Quantum Max Cut on a polyhedron of 10 triangles and 3 quadrilaterals, with weights

On 10 qubits, hᵢⱼ = (1 − SWAPᵢⱼ)/2 projects on a singlet. Bound the top eigenvalue λ of Σ w hᵢⱼ over the 21 edges:
w = 3 on 3–5, 3–6, 5–10, 6–7, 7–9, 9–10
w = 2 on 1–2, 1–4, 1–8
w = 1 on 2–3, 2–6, 2–7, 3–4, 4–5, 4–10, 5–6, 5–9, 6–9, 7–8, 8–9, 8–10

Bounds are rounded outwards (lower ones down, upper ones up). Percentages come from the printed bounds, and the share of λ that the matching achieves is rounded down.

Any state's score bounds λ from below. A maximum cut, {1,3,7,10} | {2,4,5,6,8,9}, misses 2–6, 4–5, 5–6, 5–9, 6–9, 8–9, and scores 30/2 as a product state. Singlets on the matching 1–2, 3–6, 5–10, 7–9 leave 1/4 on the other edges, and score 11 + 25/4 = 17.25.

From above, a star of d edges has Σh ≤ (d+1)/2, so the positive parts of 2⟨h⟩ − 1 form a fractional matching. Its dual, yᵢ + yⱼ ≥ w with y = 2 on {1,5,6,9} and 1 on {3,7,10} (0 elsewhere), gives λ ≤ (36 + 11)/2 = 23.5.

Squares of Hermitian operators are nonnegative, and expand by h² = h and {hᵢⱼ, hᵢₖ} = (hᵢⱼ + hᵢₖ − hⱼₖ)/2. Images are under the 6 symmetries generated by (3 7)(4 8)(5 9) and (2 4)(5 6)(7 10).
  (2 − (h₁,₂ + h₁,₄ + h₁,₈))² = 4 − 2(h₁,₂ + h₁,₄ + h₁,₈) − 0.5(h₂,₄ + h₂,₈ + h₄,₈), weight 97
  (5 − (h₂,₃ + h₃,₄) − 3(h₃,₅ + h₃,₆))² = 25 − 5.5(h₂,₃ + h₃,₄) − 13.5(h₃,₅ + h₃,₆) − 0.5h₂,₄ − 1.5(h₂,₅ + h₂,₆ + h₄,₅ + h₄,₆) − 4.5h₅,₆, weight 14, 3 images
  (8 − 4h₂,₆ − 5(h₃,₆ + h₆,₇))² = 64 − 28h₂,₆ − 32.5(h₃,₆ + h₆,₇) − 10(h₂,₃ + h₂,₇) − 12.5h₃,₇, weight 2, 3 images
  (3 − 2(h₃,₅ + h₃,₆ + h₅,₆))² = 9 − 6(h₃,₅ + h₃,₆ + h₅,₆), weight 6, 3 images
The weighted sum is ≥ 0, with constant 97×4 + 3×14×25 + 3×2×64 + 3×6×9 = 1984. Dropping non-edges, each coefficient of −h should reach 97w:
  1–2, 1–4, 1–8: 97×2 = 194
  2–3, 2–7, 3–4, 4–10, 7–8, 8–10: 14×5.5 + 2×10 = 97
  2–6, 4–5, 8–9: 2×14×1.5 + 2×28 = 98
  3–5, 3–6, 5–10, 6–7, 7–9, 9–10: 14×13.5 + 2×32.5 + 6×6 = 290, short by 1 each
  5–6, 5–9, 6–9: 14×4.5 + 6×6 = 99
Since h ≤ 1, λ ≤ (1984 + 6)/97 < 20.5155.

Diagonalization certifies 19.58323 ≤ λ ≤ 19.58324. Measured from the lower end, the stars are 20% off and these squares 4.8%. At level k of a hierarchy, a semidefinite program finds the best sum of squares of degree-k polynomials in Paulis or swaps:
  Pauli level 1 (12 moments): λ ≤ 27.0001, 38% off
  swap level 1 (132 moments): λ ≤ 19.9214, 1.7% off
  Pauli level 2 (132 moments, 0.1 s): λ ≤ 19.6587, 0.39% off
  swap level 1 plus products of two edges (682 moments, 2 s): λ ≤ 19.58324, <0.001% off

Uncertified ⟨h⟩ at swap level 1 (in brackets, the top eigenstate), for one edge of each symmetry class: 0.66 (0.66) on 1–2, 0.39 (0.42) on 2–3, 0.27 (0.11) on 2–6, 0.70 (0.70) on 3–5, 0.09 (0.06) on 5–6. The relaxation puts 7.517 on the 21 pairs within {2,3,5,6,7,9,10}, where a total spin ≥ 1/2 allows (7 − 1)(7 + 3)/8 = 7.5. That constraint with its symmetry images gains almost nothing.

Total spin 5 scores 0. For each lower total spin S, the top eigenvalue, and its bound from swap level 1 with ⟨hS²⟩ = S(S+1)⟨h⟩ imposed:
  S = 4, irrep [9,1], dimension 10 − 1 = 9: x/2 ≈ 6.808, where x³ − 26x² + 198x − 400 = 0; bound 6.946
  S = 3, irrep [8,2], dimension 45 − 10 = 35: 12.694; bound 13.044
  S = 2, irrep [7,3], dimension 120 − 45 = 75: 16.897; bound 17.334
  S = 1, irrep [6,4], dimension 210 − 120 = 90: 19.583; bound 19.835
  S = 0, irrep [5,5], dimension 252 − 210 = 42: 18.663; bound 19.261
Only S = 1 has a bound reaching λ.

By the printed squares alone, the matching achieves 17.25/20.5155 ≥ 84.0% of λ.